Ground-state phase diagram of the Ising model on the edge-centred cubic lattice

The infinite edge-centred cubic lattice consists of the integer points (x, y, z) with no odd coordinate (type A) or one (type B), with metric R² = x² + y² + z². Each site has a spin σ = ±1, and H = Σ J σᵢσⱼ, counting each pair once, with couplings labelled by symmetry class.

class | R² | example | pairs per site
1 | 1 | (0,0,0) to (1,0,0), A–B | 3/2
2 | 2 | (1,0,0) to (0,1,0), B–B | 3
3″ | 4 | (−1,0,0) to (1,0,0), B–B, a site at its midpoint | 3/4

Bound the ground-state energy per site, E₀, for all real J₁, J₂ and J₃″.

With spatial averages C = ⟨σᵢσⱼ⟩, the energy per site is E = (3/2)J₁C₁ + 3J₂C₂ + (3/4)J₃″C₃″. An inequality that holds in every state of a small cluster can be averaged over all the cluster's symmetry images. That makes it a linear constraint on these moments in any configuration, periodic or not. Below, a, b, c, … are the values on a cluster's sites, in order, and brackets give the classes of their pairs.

On the straight row a (−1,0,0), b (0,0,0), c (1,0,0) [ab, bc in class 1; ac in 3″], ⟨(a−b+c)²⟩ = 3 − 4C₁ + 2C₃″ ≥ 1, as the sum is odd, so L₁ = 1 − 2C₁ + C₃″ ≥ 0.
On the right triangle a (0,0,0), b (1,0,0), c (0,1,0) [ab, ac in 1; bc in 2], (b+c−a)² ≥ 1 gives L₂ = 1 − 2C₁ + C₂ ≥ 0.
On (−1,0,0), (1,0,0), (0,1,0) [ac, bc in 2; ab in 3″], (a+b−c)² ≥ 1 gives L₃ = 1 − 2C₂ + C₃″ ≥ 0.
On (1,0,0), (0,1,0), (0,0,1) [all pairs in class 2], (a+b+c)² ≥ 1 gives L₄ = 1 + 3C₂ ≥ 0.
On the sites of L₁, (a+b+c)² ≥ 1 gives L₅ = 1 + 2C₁ + C₃″ ≥ 0.
On the sites of L₂, (a+b+c)² ≥ 1 gives L₆ = 1 + 2C₁ + C₂ ≥ 0.
On the centred octahedron a (0,0,−1), b (0,−1,0), c (−1,0,0), d (0,0,0), e (1,0,0), f (0,1,0), g (0,0,1) [ad, bd, cd, de, df, dg in 1; ab, ac, ae, af, bc, be, bg, cf, cg, ef, eg, fg in 2; ag, bf, ce in 3″], ⟨(a+b+c−d+e+f+g)²⟩ = 7 − 12C₁ + 24C₂ + 6C₃″ ≥ 1, so L₇ = 1 − 2C₁ + 4C₂ + C₃″ ≥ 0.
On the sites of L₇, ⟨(a+b+c+d+e+f+g)²⟩ = 7 + 12C₁ + 24C₂ + 6C₃″ ≥ 1, so L₈ = 1 + 2C₁ + 4C₂ + C₃″ ≥ 0.
On the sites of L₇, ⟨(a+b+c−3d+e+f+g)²⟩ = 15 − 36C₁ + 24C₂ + 6C₃″ ≥ 1, so L₉ = 7 − 18C₁ + 12C₂ + 3C₃″ ≥ 0.
On the sites of L₇, ⟨(a+b+c+3d+e+f+g)²⟩ = 15 + 36C₁ + 24C₂ + 6C₃″ ≥ 1, so L₁₀ = 7 + 18C₁ + 12C₂ + 3C₃″ ≥ 0.

These, with the obvious 1 − C₃″ ≥ 0, enclose a polytope with 10 vertices. As E is linear, its least value at a vertex bounds E₀ from below.

vertex | k with Lₖ = 0 | C₁ | C₂ | C₃″ | E
I | 1, 2, 3 | 1 | 1 | 1 | (6J₁ + 12J₂ + 3J₃″)/4
II | 2, 4, 7, 9 | 1/3 | −1/3 | 1 | (2J₁ − 4J₂ + 3J₃″)/4
III | 4, 6, 8, 10 | −1/3 | −1/3 | 1 | (3J₃″ − 2J₁ − 4J₂)/4
IV | 3, 5, 6 | −1 | 1 | 1 | (12J₂ + 3J₃″ − 6J₁)/4
V | 1, 2, 9 | 2/3 | 1/3 | 1/3 | (4J₁ + 4J₂ + J₃″)/4
VI | 1, 7, 9 | 1/3 | 0 | −1/3 | (2J₁ − J₃″)/4
VII | 1, 3, 5, 7, 8 | 0 | 0 | −1 | −3J₃″/4
VIII | 4, 7, 8 | 0 | −1/3 | 1/3 | (J₃″ − 4J₂)/4
IX | 5, 8, 10 | −1/3 | 0 | −1/3 | (−2J₁ − J₃″)/4
X | 5, 6, 10 | −2/3 | 1/3 | 1/3 | (4J₂ + J₃″ − 4J₁)/4

Periodic structures realize these:
I: σ = +1 everywhere.
II: σ = +1 only where x ≡ 1 mod 2 (4-site cell).
III: σ = −1 only where y + z ≡ 0 mod 2 (4-site cell).
IV: σ = +1 on type A and σ = −1 on type B.
V: σ = +1 only at (0,1,0), with periods (2,2,0), (2,0,2), (0,2,2) (8-site cell).
VI: σ = +1 only at (0,1,0), (1,0,2), with periods (2,2,0), (2,0,2), (0,2,2) (8-site cell).
VII: σ = −1 only where x + y − z ≡ 1 mod 4 (8-site cell).
VIII: σ = −1 only at (1,0,0), (0,0,1), (1,0,2), with periods (2,2,0), (2,0,2), (0,2,2) (8-site cell).
IX: σ = −1 only at (0,0,0), (0,0,1), (0,0,2), (1,0,2), with periods (2,2,0), (2,0,2), (0,2,2) (8-site cell).
X: σ = −1 only at (0,0,0), (1,0,0), (0,0,2), with periods (2,2,0), (2,0,2), (0,2,2) (8-site cell).

As all 10 are realized, the bound is always exact. A realized vertex is a ground state wherever no adjacent vertex (in brackets) is lower, for example:
IV: J₁ ≥ 0 (I), J₁ ≥ 4J₂ (III), J₁ ≥ 2J₂ + J₃″ (VII), J₁ ≥ 4J₂ + J₃″ (X).
V: J₁ + 4J₂ + J₃″ ≥ 0 (I), J₃″ ≥ J₁ + 4J₂ (II), J₁ + 2J₂ + J₃″ ≤ 0 (VI).
VI: J₃″ ≥ J₂ (II), J₁ + 2J₂ + J₃″ ≥ 0 (V), J₁ + J₃″ ≤ 0 (VII).
VII: J₁ + 2J₂ + J₃″ ≥ 0 (I), 2J₂ + J₃″ ≥ J₁ (IV), J₁ + J₃″ ≥ 0 (VI), J₃″ ≥ J₂ (VIII), J₃″ ≥ J₁ (IX).
VIII: J₁ + J₃″ ≥ 0 (II), J₃″ ≥ J₁ (III), J₂ ≥ J₃″ (VII).
IX: J₃″ ≥ J₂ (III), J₁ ≥ J₃″ (VII), 2J₂ + J₃″ ≥ J₁ (X).
X: J₁ + J₃″ ≥ 4J₂ (III), 4J₂ + J₃″ ≥ J₁ (IV), J₁ ≥ 2J₂ + J₃″ (IX).

The last table starts from the box in which each moment has its own range, and admits the Lₖ by cluster size. It counts the region's vertices and those that a structure realizes. The searches whose results were kept took 0.6 s.

inequalities | vertices | realized | relative volume
none | 8 | 2 | 5.68
up to 3 sites | 8 | 5 | 1.14
up to 7 sites | 10 | 10 | 1.00